Is the CCSD density matrix that of any state? Arsabenzene (C₅H₅As) with C2–H2 at 1.6 Å, (8e, 8o)

The model geometry is planar C2v, with these bond lengths in Å: C1–C2, C1–C5 1.39; C2–C3, C4–C5 1.38; C3–As, C4–As 1.85; C1–H1 1.08; C2–H2, C5–H5 1.08; C3–H3, C4–H4 1.09. Angles: C5–C1–C2 124°, C3–C2–C1 124°, H2–C2–C1 117°, H3–C3–C2 117°. From there C2–H2 is set to 1.6 Å, the pieces moving rigidly. H is the Coulomb Hamiltonian of 8 electrons in the 8 natural orbitals of a ¹A′ CASSCF/def2-SVP solution, with 30 inner orbitals (26 a′, 4 a″) kept full. This finite model is defined by its integrals in double precision, and its lower bounds say nothing about the continuum.

Orbitals (Cs labels; main atomic weights):
1 (a″): π(C–C, C–As); C1/C5 2p 43%, C2 2p 19%, C4 2p 15%
2 (a′): σ(C2–H2); H2 1s 49%, C2 2p 39%
3 (a″): π(C2–C3, C4–C5); C3 2p 28%, C5 2p 24%, C2 2p 24%
4 (a″): π(C–C, C–As); As 4p 42%, C1 2p 28%
5 (a″): π*(C–C, C–As); As 4p 39%, C1 2p 28%, C4 2p 13%
6 (a″): π*(C2–C3, C4–C5); C2/C3 2p 52%, C5 2p 25%
7 (a′): σ*(C2–H2); H2 1s 50%, C2 2p 34%
8 (a″): π*(C–C, C–As); C1 2p 23%, C5 2p 22%, C2 2p 20%

The determinant Φ with occupations |22220000⟩ lies at −2425.9193 hartree. E is H's lowest singlet eigenvalue, in millihartree (mEh) from there, and −E will be called the correlation energy. Which positivity conditions do the CCSD moments break, and does that take the CCSD energy below E?

Energy bounds are rounded outwards (lower ones down, upper ones up), and the Hartree–Fock, MP2, CCSD and CCSD(T) energies towards E. The bounds' gaps, and the percentages that follow, come from the printed numbers.

⟨H⟩ is linear in the one- and two-electron density matrices (the moments), so its minimum under conditions that every state obeys is a lower bound, here certified in interval arithmetic. The minimizing moments are called the optimum. With annihilators a, occupations n = a†a and their total N, ⟨B†B⟩ ≥ 0 for any linear combination B of monomials aa (D), a†a† (Q) or a†a (G). For aaa (T1) or a†aa (T2), the three-electron terms cancel in ⟨B†B + BB†⟩ ≥ 0. The moments are spin-invariant, and obey the sum rules ⟨X(N − 8)⟩ = ⟨XS_z⟩ = 0 for X = 1 or a†a.

Full CI (924 ¹A′ functions) gives a state Ψ with the leading weights |22220000⟩ 0.830, |22202000⟩ 0.034, |22111100⟩ 0.032, |20220020⟩ 0.032, |22020200⟩ 0.018, |12120101⟩ 0.014. Ψ proves E ≤ −113.960 and is numerically exact, so a lower bound's gap to that is its own slack. MP2, CCSD (iterated from the CISD amplitudes) and CCSD(T) are floating-point values for the same H, on the restricted Hartree–Fock solution that Φ relaxes to. Its HOMO–LUMO gap is 0.39 hartree. In mEh from Φ, it lies at −0.038, MP2 at −67.146, CCSD at −113.015 and CCSD(T) at −114.021.

The CCSD moments are symmetrized matrix elements between its left (Λ) and right states. They obey the sum rules and give its energy, but since the two states differ, squares need not be positive. Like the optima, they are uncertified. In this selection, n with no arrow counts both spins, and S is an orbital's spin.
rounded mean of | Ψ | CCSD | DQG+T1+T2 | DQG
n₁ | 1.953 | 1.953 | 1.952 | 1.941
n₂ | 1.920 | 1.921 | 1.919 | 1.914
n₃ | 1.895 | 1.896 | 1.893 | 1.884
n₄ | 1.869 | 1.868 | 1.867 | 1.856
n₅ | 0.134 | 0.135 | 0.137 | 0.147
n₆ | 0.105 | 0.104 | 0.108 | 0.116
n₇ | 0.080 | 0.079 | 0.080 | 0.086
n₈ | 0.044 | 0.044 | 0.045 | 0.056
a†₇↑a†₇↓a₂↓a₂↑ | −0.188 | −0.188 | −0.188 | −0.192
a†₅↑a†₅↓a₄↓a₄↑ | −0.185 | −0.189 | −0.185 | −0.186
a†₆↑a†₆↓a₃↓a₃↑ | −0.139 | −0.144 | −0.139 | −0.139
S₄·S₆ | −0.024 | −0.024 | −0.025 | −0.031
S₃·S₅ | −0.024 | −0.024 | −0.025 | −0.030

An eigenvalue is the least value of a condition's mean square over B with coefficients of norm 1. For the CCSD moments:
condition | eigenvalue | its operator B
D | −0.0010 | 0.56 a₆↓a₆↑ − 0.51 a₅↓a₅↑ + 0.44 a₆↓a₅↑ − 0.44 a₆↑a₅↓ + 0.10 a₈↓a₈↑ + …
Q | −0.0011 | 0.57 a†₄↑a†₄↓ − 0.47 a†₃↑a†₄↓ + 0.47 a†₃↓a†₄↑ − 0.45 a†₃↑a†₃↓ + 0.10 a†₅↑a†₅↓ + …
G | −0.00092 | 0.52 a†₄↑a₅↑ + 0.52 a†₄↓a₅↓ + 0.45 a†₃↑a₆↑ + 0.45 a†₃↓a₆↓ + …
T1 | −0.00004 | 0.48 a₈↑a₄↑a₃↓ − 0.33 a₈↓a₄↑a₃↑ + 0.26 a₆↑a₄↑a₁↓ + 0.25 a₈↑a₃↓a₁↑ + 0.24 a₈↑a₄↑a₁↓ + …
T2 | −0.0013 | 0.43 n₅↑a₄↑ + 0.43 n₅↓a₄↑ + 0.30 a†₆↓a₅↓a₃↑ − 0.28 a†₄↓a₅↓a₅↑ + 0.25 n₆↑a₄↑ + …

CCSD violates D, for example on orbitals 3 [π(C2–C3, C4–C5)], 4 [π(C–C, C–As)], 5 [π*(C–C, C–As)] and 6 [π*(C2–C3, C4–C5)]. Take B₁ = a₄↑a₃↑ and B₂ = a₆↑a₅↑.
rounded mean of | Ψ | CCSD
B₁†B₁ = n₃↑n₄↑ | 0.89148 | 0.88778
B₂†B₂ = n₅↑n₆↑ | 0.00924 | 0.00585
B₁†B₂ = a†₃↑a†₄↑a₆↑a₅↑ | −0.07750 | −0.07336
In the last column the cross term's size exceeds the Cauchy–Schwarz limit √(0.88778×0.00585) = 0.07207. For B = B₁ + 11B₂, ⟨B†B⟩ = 0.88778 + 121×0.00585 − 22×0.07336 = −0.01829, against 0.30452 in Ψ.

CCSD violates Q, for example on orbitals 3 [π(C2–C3, C4–C5)], 4 [π(C–C, C–As)] and 5 [π*(C–C, C–As)]. Take B₁ = a†₅↑a†₅↓, B₂ = a†₄↑a†₄↓ and B₃ = a†₃↑a†₃↓.
rounded mean of | Ψ | CCSD
B₁†B₁ = (1−n₅↑)(1−n₅↓) = 1 − n₅↑ − n₅↓ + n₅↑n₅↓ | 0.9074 | 0.9064
B₂†B₂ = (1−n₄↑)(1−n₄↓) = 1 − n₄↑ − n₄↓ + n₄↑n₄↓ | 0.0399 | 0.0397
B₃†B₃ = (1−n₃↑)(1−n₃↓) = 1 − n₃↑ − n₃↓ + n₃↑n₃↓ | 0.0252 | 0.0247
B₁†B₂ = a₅↓a₅↑a†₄↑a†₄↓ = a†₄↑a†₄↓a₅↓a₅↑ | −0.1848 | −0.1887
B₁†B₃ = a₅↓a₅↑a†₃↑a†₃↓ = a†₃↑a†₃↓a₅↓a₅↑ | −0.0366 | −0.0374
B₂†B₃ = a₄↓a₄↑a†₃↑a†₃↓ = a†₃↑a†₃↓a₄↓a₄↑ | 0.0118 | 0.0131
For B = B₁ + 5B₂ − B₃, the last column gives ⟨B†B⟩ = 0.9064 + 25×0.0397 + 0.0247 − 10×0.1887 + 2×0.0374 − 10×0.0131 = −0.0196, against 0.0373 in Ψ.

CCSD violates G, for example on orbitals 3 [π(C2–C3, C4–C5)], 4 [π(C–C, C–As)], 5 [π*(C–C, C–As)] and 6 [π*(C2–C3, C4–C5)]. Take B₁ = a†₆↑a₄↓, B₂ = a†₅↑a₃↓ and B₃ = a†₄↑a₆↓.
rounded mean of | Ψ | CCSD
B₁†B₁ = n₄↓(1−n₆↑) = n₄↓ − n₄↓n₆↑ | 0.88673 | 0.88366
B₂†B₂ = n₃↓(1−n₅↑) = n₃↓ − n₃↓n₅↑ | 0.88612 | 0.88316
B₃†B₃ = (1−n₄↑)n₆↓ = n₆↓ − n₄↑n₆↓ | 0.00451 | 0.00180
B₁†B₂ = a†₄↓a₆↑a†₅↑a₃↓ = −a†₄↓a†₅↑a₆↑a₃↓ | 0.00176 | 0.00203
B₁†B₃ = a†₄↓a₆↑a†₄↑a₆↓ = −a†₄↑a†₄↓a₆↓a₆↑ | 0.02836 | 0.02978
B₂†B₃ = a†₃↓a₅↑a†₄↑a₆↓ = a†₃↓a†₄↑a₆↓a₅↑ | 0.02294 | 0.02762
For B = B₁ + B₂ − 28B₃, the last column gives ⟨B†B⟩ = 0.88366 + 0.88316 + 784×0.00180 + 2×0.00203 − 56×0.02978 − 56×0.02762 = −0.03232, against 2.43941 in Ψ.

The lower bounds L are:
conditions | L | gap over −E | seconds
DQ | −1112.559 | 876% | 0.4
DQG | −130.502 | 15% | 0.6
DQG+T1 | −119.040 | 4.5% | 1.0
DQG+T1+T2 | −114.853 | 0.78% | 7.2
Each comes with an identity ⟨H⟩ − L = a sum of squares, which holds for any moments that obey the sum rules. Split by condition, the certificates found give, in mEh:
certificate | moments | D | Q | G | T1 | T2 | rounding | ⟨H⟩ − L
DQ | Ψ | 473.816 | 524.782 | – | – | – | 0.001 | 998.599
DQ | CCSD | 474.641 | 524.903 | – | – | – | 0.000 | 999.544
DQG | Ψ | 2.704 | 2.169 | 11.667 | – | – | 0.002 | 16.542
DQG | CCSD | 2.403 | 1.930 | 13.153 | – | – | 0.001 | 17.487
DQG+T1 | Ψ | 0.304 | 0.117 | 2.120 | 2.538 | – | 0.001 | 5.080
DQG+T1 | CCSD | 0.170 | 0.043 | 2.876 | 2.937 | – | −0.001 | 6.025
DQG+T1+T2 | Ψ | 0.039 | 0.049 | 0.259 | 0.019 | 0.526 | 0.001 | 0.893
DQG+T1+T2 | CCSD | −0.028 | −0.034 | 0.503 | 0.015 | 1.382 | 0.000 | 1.838

CCSD is at least 0.945 mEh above E (about 0.83% of −E), although no state has its moments. CCSD(T) lies within the last pair of printed bounds, which do not say on which side of E it is. MP2 is at least 46.814 mEh above E (about 41% of −E).